Anticommutation bounds for Ising bonds with mixed axes on a gyroelongated square bipyramid

With Pauli matrices X, Y, Z on 10 sites, H is the sum of
−XᵢXⱼ on i–j = 1–5, 1–6, 1–9, 2–6, 2–7, 2–9, 3–7, 3–8, 3–9, 4–5, 4–8, 4–9, 5–10, 6–10, 7–10, 8–10
−ZᵢZⱼ on i–j = 1–2, 1–4, 2–3, 3–4, 5–6, 5–8, 6–7, 7–8
Bound its lowest eigenvalue E₀.

Bounds, including those on the stars' eigenvalues, are rounded outwards (lower ones down, upper ones up). Percentages come from the printed bounds.

The 24 terms alone give E₀ ≥ −24×1 = −24. If strings P anticommute in pairs, (Σ cP)² = Σ c². Split H into such groups, and add up their minima:
  −X₁X₅ − Z₁Z₄ ≥ −√2
  −X₁X₆ − Z₅Z₆ ≥ −√2
  −X₁X₉ − Z₁Z₂ ≥ −√2
  −X₂X₆ − Z₂Z₃ ≥ −√2
  −X₃X₇ − Z₆Z₇ ≥ −√2
  −X₄X₈ − Z₅Z₈ ≥ −√2
  −X₄X₉ − Z₃Z₄ ≥ −√2
  −X₇X₁₀ − Z₇Z₈ ≥ −√2
  the 8 terms left, one by one, ≥ −8
So E₀ ≥ −8×√2 − 8×1 ≥ −19.314.

Halving some terms between two groups does better:
  −X₁X₅ − 0.5Z₁Z₂ ≥ −√1.25
  −X₁X₆ − 0.5Z₁Z₄ ≥ −√1.25
  −X₁X₉ − 0.5Z₁Z₄ ≥ −√1.25
  −X₂X₆ − 0.5Z₂Z₃ ≥ −√1.25
  −X₂X₇ − 0.5Z₆Z₇ ≥ −√1.25
  −X₂X₉ − 0.5Z₁Z₂ ≥ −√1.25
  −X₃X₇ − 0.5Z₇Z₈ ≥ −√1.25
  −X₃X₈ − 0.5Z₃Z₄ ≥ −√1.25
  −X₃X₉ − 0.5Z₂Z₃ ≥ −√1.25
  −X₄X₅ − 0.5Z₅Z₈ ≥ −√1.25
  −X₄X₈ − 0.5Z₇Z₈ ≥ −√1.25
  −X₄X₉ − 0.5Z₃Z₄ ≥ −√1.25
  −X₅X₁₀ − 0.5Z₅Z₆ ≥ −√1.25
  −X₆X₁₀ − 0.5Z₅Z₆ ≥ −√1.25
  −X₇X₁₀ − 0.5Z₆Z₇ ≥ −√1.25
  −X₈X₁₀ − 0.5Z₅Z₈ ≥ −√1.25
So E₀ ≥ −16×√1.25 ≥ −17.889.

Or split H into stars, each with half of each of one site's bonds. Their lowest eigenvalues are at least −1.803 for {1…8} and −2 for {9,10}, so E₀ ≥ −18.424.

From above, take a stabilizer state with X₁X₅ = X₁X₆ = X₁X₉ = X₂X₆ = X₂X₇ = X₃X₇ = X₃X₈ = X₄X₅ = X₅X₁₀ = +1. Then X₂X₉ = X₁X₆·X₁X₉·X₂X₆ = +1, X₃X₉ = X₁X₆·X₁X₉·X₂X₆·X₂X₇·X₃X₇ = +1, X₄X₈ = X₁X₅·X₁X₆·X₂X₆·X₂X₇·X₃X₇·X₃X₈·X₄X₅ = +1, X₄X₉ = X₁X₅·X₁X₉·X₄X₅ = +1, X₆X₁₀ = X₁X₅·X₁X₆·X₅X₁₀ = +1, X₇X₁₀ = X₁X₅·X₁X₆·X₂X₆·X₂X₇·X₅X₁₀ = +1 and X₈X₁₀ = X₁X₅·X₁X₆·X₂X₆·X₂X₇·X₃X₇·X₃X₈·X₅X₁₀ = +1. The other 8 terms average 0, as each anticommutes with one of these (Z₁Z₂ with X₁X₅, Z₁Z₄ with X₁X₅, Z₂Z₃ with X₂X₆, Z₃Z₄ with X₃X₇, Z₅Z₆ with X₁X₅, Z₅Z₈ with X₁X₅, Z₆Z₇ with X₁X₆, Z₇Z₈ with X₂X₇). So E₀ ≤ −16×1 = −16.

Diagonalization certifies −16.70891 ≤ E₀ ≤ −16.70890. Relative to that upper bound, the groups are 7.1% off, the stars 10% and the stabilizer state 4.2%. A moment bound minimizes ⟨H⟩ requiring only ⟨O†O⟩ ≥ 0, for O in the span of 1 and:
  the 30 single Paulis (11 moments after symmetry): no gain over −24
  the 24 terms, knowing only which anticommute (Lovász): E₀ ≥ −17.889, 7.1% off
  the terms, with their true products (24 moments): E₀ ≥ −17.889, 7.1% off
  + all strings on a site or bond (96 moments, 0.1 s): E₀ ≥ −16.792, 0.50% off
  + products of touching terms (144 moments, 0.4 s): E₀ ≥ −16.70918, 0.0017% off
  + products of any two terms (321 moments, 6 s): E₀ ≥ −16.70891, <0.001% off

Uncertified means of each type of term:
term | Lovász | last relaxation | a ground state
XX | 0.894 | 0.950 | 0.950
ZZ | 0.447 | 0.189 | 0.189